Casimir bounds for Cr₄Ni as a fan of 3 triangles

Sites 1, 2, 3, 4 are Cr³⁺ (s = 3/2); site 5 is Ni²⁺ (s = 1). H = Σ J Sᵢ·Sⱼ over 7 bonds (model values, cm⁻¹):
J = 20 on 1–2, 2–3, 3–4
J = 16 on 1–5, 2–5, 3–5, 4–5
Bound E₀, the lowest of its 768 energies, by splitting H into solvable pieces.

Bounds are rounded outwards (lower ones down, upper ones up). Gaps, the slack and its shares come from the printed numbers.

If H is a sum of pieces, E₀ is at least the sum of their lowest eigenvalues. S(A) sums the spins on the sites A, so S(A)² = Σ s(s+1) + 2Σ Sᵢ·Sⱼ. Two such spins of sizes a and b, coupled to c (written a ⊗ b → c), have S(A)·S(B) = [c(c+1) − a(a+1) − b(b+1)]/2. Images are under (1 4)(2 3).

Minimizing each bond, E₀ ≥ −3×20×(3/2)×(3/2 + 1) − 4×16×1×(3/2 + 1) = −385. That would need S₅·S(1,2,3,4) = −4×2.5 = −10, below its minimum −7.

A star is a site with some of its neighbours. A linear program shares the couplings among stars:
  6 S₅·S(1,2,3,4) ≥ −6×1×(6 + 1) = −42
  10 S₂·S(1,3,5) ≥ −10×(3/2)×(4 + 1) = −75; likewise S₃·S(2,4,5)
  10 S₁·S(2,5) ≥ −10×(3/2)×(5/2 + 1) = −52.5; likewise S₄·S(3,5)
Pairs in several pieces get their full J: 2×10 = 20 on 1–2, 2–3; 10 + 6 = 16 on 1–5, 2–5 (and pairs equivalent by symmetry). So E₀ ≥ −42 − 2×75 − 2×52.5 = −297. No weights do better: ⟨Sᵢ·Sⱼ⟩ = −3.25 on 1–2, 3–4; −2 on 1–5, 4–5; −2.75 on 2–3; −1.5 on 2–5, 3–5 obeys all such inequalities at this energy. But it makes S(1,2,5)² = 9.5 + 2×(−3.25 − 2 − 1.5) = −4, below its minimum 0.

Adding triangles:
  8 S(1,2,5)² ≥ 0; likewise S(3,4,5)²
  4 S₂·S(1,3) ≥ −4×(3/2)×(3 + 1) = −24; likewise S₃·S(2,4)
  12 S₂·S₃ ≥ −12×(3/2)×(3/2 + 1) = −45
Pairs in several pieces get their full J: 16 + 4 = 20 on 1–2; 12 + 2×4 = 20 on 2–3 (and pairs equivalent by symmetry). Subtract the squares' s(s+1) terms, 32×3.75 + 16×2 = 152. So E₀ ≥ −2×24 − 45 − 152 = −245. Bicliques such as S(1,3)·S(2,5) gain nothing.

S(A)², S(B)² and S(A)·S(B) commute, so mixed pieces are solvable too, bonded or not:
  2.4 S₅·S(1,2,3,4) + 0.6 S(1,2,3,4)² is least at 1 ⊗ 2 → 1: 2.4×(−3) + 0.6×6 = −3.6
  9.4 S₂·S(1,3,5) + 2.325 S(1,3,5)² is least at 3/2 ⊗ 3 → 3/2: 9.4×(−6) + 2.325×12 = −28.5 [2 images]
  −0.6 S₁·S(3,4) + 0.45 S(3,4)² is least at 3/2 ⊗ 1 → 5/2: −0.6×1.5 + 0.45×2 = 0 [2 images]
  −4.7 S₂·S(4,5) + 2.35 S(4,5)² is least at 3/2 ⊗ 3/2 → 3: −4.7×2.25 + 2.35×3.75 = −1.7625 [2 images]
  4.25 S₅·S(1,2) + 4.25 S(1,2)² is least at 1 ⊗ 1 → 0: 4.25×(−2) + 4.25×2 = 0 [2 images]
  −0.55 S₁·S₃ ≥ −0.55×(3/2)×(3/2) = −1.2375; likewise S₂·S₄
Pairs in several pieces get their full J: 9.4 + 8.5 + 1.2 + 0.9 = 20 on 1–2; 4.65 + 1.2 − 0.55 − 0.6 − 4.7 = 0 on 1–3; 1.2 − 2×0.6 = 0 on 1–4; 4.7 + 4.65 + 4.25 + 2.4 = 16 on 1–5; 2×9.4 + 1.2 = 20 on 2–3; 9.4 + 4.65 + 4.25 + 2.4 − 4.7 = 16 on 2–5 (and pairs equivalent by symmetry). Subtract the squares' s(s+1) terms, 9.35×2 + 35.2×3.75 = 150.7. So E₀ ≥ −3.6 − 2×28.5 − 2×1.7625 − 2×1.2375 − 150.7 = −217.3.

Any state's mean energy bounds E₀ from above. A collinear state with 2, 4 down frustrates 1–5, 3–5 and gives −3×45 − 2×24 + 2×24 = −135. In a coupled state Sᵢ acts as gᵢS(A) (projection theorem), with g = 1 at first. Joining A to B adds the energy K times the product S(A)·S(B), where K = Σ J gᵢgⱼ over the bonds between them:
  Align S(1,3) to 3: g = 1/2.
  Align S(2,4) to 3: g = 1/2.
  S(1,3) with S₅, 3 ⊗ 1 → 3: product (12 − 12 − 2)/2 = −1, K = 2×16×(1/2) = 16, energy −16; g scales by (12 − 1)/12 = 11/12 and 1/12.
  S(1,3,5) with S(2,4), 3 ⊗ 3 → 0: product (0 − 12 − 12)/2 = −12, K = 3×20×(11/24)×(1/2) + 2×16×(1/12)×(1/2) = 181/12, energy −181.
So E₀ ≤ −16 − 181 = −197, with S = 0.

method | certified E₀ | relative gap to −206.09
7 bonds | ≥ −385.00 | 87%
+ 21 stars | ≥ −297.00 | 44%
+ 3 triangles | ≥ −245.00 | 19%
+ 2 bicliques | ≥ −245.00 | 19%
11 pieces as above | ≥ −217.30 | 5.4%
SDP, ⟨O†O⟩ ≥ 0 for O linear in the spins (6 moments, <0.1 s) | ≥ −248.94 | 21%
SDP, O quadratic (37 moments, <0.1 s) | ≥ −206.84 | 0.36%
collinear | ≤ −135.00 | 34%
coupled | ≤ −197.00 | 4.4%
diagonalization (blocks ≤ 30, <0.1 s) | −206.10 to −206.09 | 0

Uncertified ⟨Sᵢ·Sⱼ⟩, averaged over images, in the ground state (coupled state in brackets): −3.01 (−2.75) on 1–2, −1.05 (−0.50) on 1–5, −2.68 (−2.75) on 2–3, 0.05 (−0.50) on 2–5. The last split's slack, −206.09 + 217.3 = 11.21, divides among its pieces by how far their means in that state (from unrounded correlations) exceed their minima:
piece | mean | minimum | share with images
4.25 S₅·S(1,2) + 4.25 S(1,2)² | 2.02 | 0 | 36%
9.4 S₂·S(1,3,5) + 2.325 S(1,3,5)² | −26.8 | −28.5 | 30%
−4.7 S₂·S(4,5) + 2.35 S(4,5)² | −0.56 | −1.7625 | 21%
−0.6 S₁·S(3,4) + 0.45 S(3,4)² | 0.48 | 0 | 9%
−0.55 S₁·S₃ | −1.04 | −1.2375 | 4%
2.4 S₅·S(1,2,3,4) + 0.6 S(1,2,3,4)² | −3.6 | −3.6 | 0%

Diagonalization finds S = 0 for the ground state. It puts other total spins, led by 1, above −199.11, so at least 6.98 cm⁻¹ higher.